An exciton in one subband of a thick well

The attraction v is the mean of 1/√(r² + z²) over a Gaussian separation z with standard deviation w = 0.25. In excitonic units the relative motion in the continuum plane has H = −½∇² + V, with V = −v. Enclose E, the lowest level with angular momentum m = 3.

Bounds are rounded outwards (lower ones down, upper ones up), and coefficients so as to lower each tangent and raise the parabola. Gaps and percentages come from the printed numbers.

On radial functions, with measure r dr, H = −½(d²/dr² + (1/r)d/dr) + 4.5/r² + V. Near 0, v ≈ 3.192 ln(0.5298/r), and far out v ≈ 1/r − 0.03125/r³. Since V ≥ −1/r, the Coulomb level with no nodes, n = 7/2, gives E ≥ −1²/(2·3.5²) = −2/49. V is convex in 1/r, so it lies above its tangent at r = 12, −0.00004 − 0.9994/r. Hence E ≥ −0.00004 − 0.9994²/(2·3.5²) ≥ −0.04081. V is concave in r², so it lies below the parabola −0.0937 + 0.0001221r² that touches at r = 16. Its frequency is ω = √0.0002442, so E ≤ −0.0937 + 4ω ≤ −0.0311.

The positive function ψ = r³ (r + 3.9)^(0.002418) exp(−0.29062r) has
  Hψ/ψ = V − 0.0422299922 + 1.015/r + 0.00287271916/(r + 3.9) + 0.001206076638/(r + 3.9)².
Interval arithmetic shows that this exceeds −0.0424 everywhere, so by Barta's theorem E does too.
Some values, each from the unrounded v:
r | r·v | V | tangent | parabola | Hψ/ψ
0.4 | 0.881 | −2.20 | −2.50 | −0.0937 | 0.294
1 | 0.972 | −0.972 | −0.999 | −0.0936 | 0.00111
4 | 0.998 | −0.250 | −0.250 | −0.0917 | −0.0376
7 | 0.999 | −0.143 | −0.143 | −0.0877 | −0.0397
10 | 1.00 | −0.100 | −0.100 | −0.0815 | −0.0405
20 | 1.00 | −0.0500 | −0.0500 | −0.0449 | −0.0414
40 | 1.00 | −0.0250 | −0.0250 | 0.102 | −0.0418
70 | 1.00 | −0.0143 | −0.0143 | 0.505 | −0.0420

Temple's E ≥ ⟨H⟩ − variance/(ρ − ⟨H⟩) needs a floor ρ under all but one level of m = 3. The tangent at r = 20, with n = 9/2, gives −0.00001 − 0.9998²/(2·4.5²) ≥ −0.0247. That is used as ρ. The trial φ = r³ (1 + 0.35r)exp(−0.35r) has Hφ = r³ (0.49 − 0.0214375r)exp(−0.35r) + Vφ, so ⟨H⟩ ≈ 0.040833 − 0.081456 = −0.040623, the first term being kinetic, with variance 1.66e-5. Subtracting 1.66e-5/0.0159 gives E ≥ −0.0417.

Lehmann's and Ritz's bounds from r³ (1 + αr)exp(−αr), with a geometric sequence of α chosen afresh in each row. The moments (uncertified) are Ritz's, and the variance is that of the mixture with the highest Temple bound. Gaps are relative to the binding at the best upper bound.
functions | first α | ratio | ⟨r⟩ | ⟨v⟩ | variance | lower | upper | gap/binding | seconds, given the α
1 | 0.35 | – | 13.8 | 0.0815 | 1.7e-5 | −0.0417 | −0.0406 | 0.027 | 0.007
2 | 0.33 | 2 | 14.1 | 0.0810 | 1.3e-6 | −0.040848 | −0.040773 | 0.0018 | 0.008
3 | 0.33 | 1.5 | 13.9 | 0.0819 | 4.3e-7 | −0.040808 | −0.040781 | 6.6e-4 | 0.009
5 | 0.2 | 1.5 | 14.0 | 0.0815 | 6.5e-6 | −0.0407914 | −0.0407871 | 1.1e-4 | 0.01
8 | 0.3 | 1.3 | 14.0 | 0.0815 | 3.7e-9 | −0.040788738 | −0.040788701 | 9.1e-7 | 0.02

So −0.040788738 ≤ E ≤ −0.040788701. Half of the variance comes from r < 4.3 with one function, and from r < 26 with 8. Relative to the binding energy, the earlier lower bounds fall short of the best upper one by 0.068% (Coulomb), 0.052% (tangent) and 4.0% (Barta).

Varying w:
w | tangent | parabola | lower | upper
0.0875 | −0.04083 | −0.0311 | −0.040814 | −0.040812
0.175 | −0.04082 | −0.0311 | −0.040803 | −0.040802
0.25 | −0.04081 | −0.0311 | −0.040789 | −0.040788
0.35 | −0.0408 | −0.0312 | −0.040763 | −0.040762
0.7 | −0.04069 | −0.0311 | −0.040608 | −0.040607